A wire network of four cells at flux 1/10 per square

· · · 1
2 2 3 1
2 · · ·
4 · · ·

Equal digits mark the unit squares of one cell, and thin wires follow the cells' outlines. With f = 1/10 flux quanta per square, bound the lowest eigenvalue λ of (−i d/ds − a)², where a is the vector potential along a wire and junctions are Kirchhoff. In a superconductor, λ sets the Little–Parks shift of Tc.

Bounds are rounded outwards (lower ones down, upper ones up). Percentages come from the printed bounds.

From the picture's lower left corner, the junctions are at A(2, 3), B(3, 3), C(2, 2), D(3, 2), E(0, 1), F(1, 1). A ring of length P whose flux is δ from an integer costs at least (2πδ/P)². Share out each wire's kinetic energy among rings:

cells enclosed | wires | P | flux | level | share | share×level ≥
1 | BD BD′ | 6 | 1/5 | π²/225 | 1/2 | 0.0219
4 | EF EF′ | 4 | 1/10 | π²/400 | 1/2 | 0.0123
1, 3 | AB AC BD′ CD | 8 | 3/10 | 9π²/1600 | 1/2 | 0.0277
2, 3 | AB AE BD CD CF EF | 10 | 2/5 | 4π²/625 | 1/2 | 0.0315
2, 4 | AC AE CF EF′ | 10 | 2/5 | 4π²/625 | 1/2 | 0.0315

No wire's shares may exceed 1 in all, and each wire collects share×level from every ring through it. The phase θ is for later.

wire | cells beside it | ℓ | θ = 2πf∫x dy | share used | cost per probability
AB | 3 | 1 | 0 | 1 | 0.0277 + 0.0315 = 0.0592
AC | 2, 3 | 1 | −2π/5 | 1 | 0.0277 + 0.0315 = 0.0592
AE | 2 | 4 | 0 | 1 | 0.0315 + 0.0315 = 0.0630
BD | 1, 3 | 1 | −3π/5 | 1 | 0.0219 + 0.0315 = 0.0534
BD′ | 1 | 5 | −π | 1 | 0.0219 + 0.0277 = 0.0496
CD | 3 | 1 | 0 | 1 | 0.0277 + 0.0315 = 0.0592
CF | 2 | 2 | −π/5 | 1 | 0.0315 + 0.0315 = 0.0630
EF | 2, 4 | 1 | 0 | 1 | 0.0123 + 0.0315 = 0.0438
EF′ | 4 | 3 | π/5 | 1 | 0.0123 + 0.0315 = 0.0438

The cheapest wire bounds the whole, so λ ≥ 0.0438, set by EF and EF′. From above, London's trial state has constant modulus. If its phase winds (0, 0, 0, 0) times around the cells, its loop currents 2πj obey Kirchhoff's equations, with lengths as resistances and winding − flux as the source:

6j₁ − j₃ = −1/5
8j₂ − j₃ − j₄ = −3/10
−j₁ − j₂ + 4j₃ = −1/10
−j₂ + 4j₄ = −1/10

Thus j ≈ (−0.04122, −0.04804, −0.04731, −0.03701), and Σj×(right side) ≈ 0.03109. Times 4π², over the total length 19, this gives λ ≤ 0.06460. The windings (0, 1, 0, 0) give the next-lowest value, 0.1425.

Solving on each wire gives an exact count. The levels below k² number Σ⌊kℓ/π⌋ plus the negative pivots of the Hermitian matrix with diagonal Σ cot kℓ and off-diagonals −Σexp(iθ)/sin kℓ.

Here every kℓ is below π, so only the pivots count.

k | pivots, A to F | count
0.2531 | 8.36, 6.14, 7.03, 1.29, 4.64, 0.0029 | 0
0.2532 | 8.35, 6.14, 7.03, 1.28, 4.64, −0.00059 | 1

The count gives 0.064059 ≤ λ ≤ 0.064111. The rings reach 68% of that upper bound, and London's exceeds it by 0.76%.

The three methods at this and other fields:

flux f | rings' bound, best shares | λ | London's bound | windings
1/20 | 0.0113 | 0.0161 to 0.0162 | 0.0162 | (0, 0, 0, 0)
1/10 | 0.0440 | 0.064059 to 0.064111 | 0.0646 | (0, 0, 0, 0)
1/5 | 0.0616 | 0.113 to 0.114 | 0.137 | (0, 1, 0, 0)
3/10 | 0.0445 | 0.116 to 0.117 | 0.133 | (1, 1, 0, 0)
2/5 | 0.0427 | 0.144 to 0.145 | 0.214 | (1, 1, 0, 0)
1/2 | 0.0833 | 0.140 to 0.141 | 0.282 | (1, 2, 0, 0)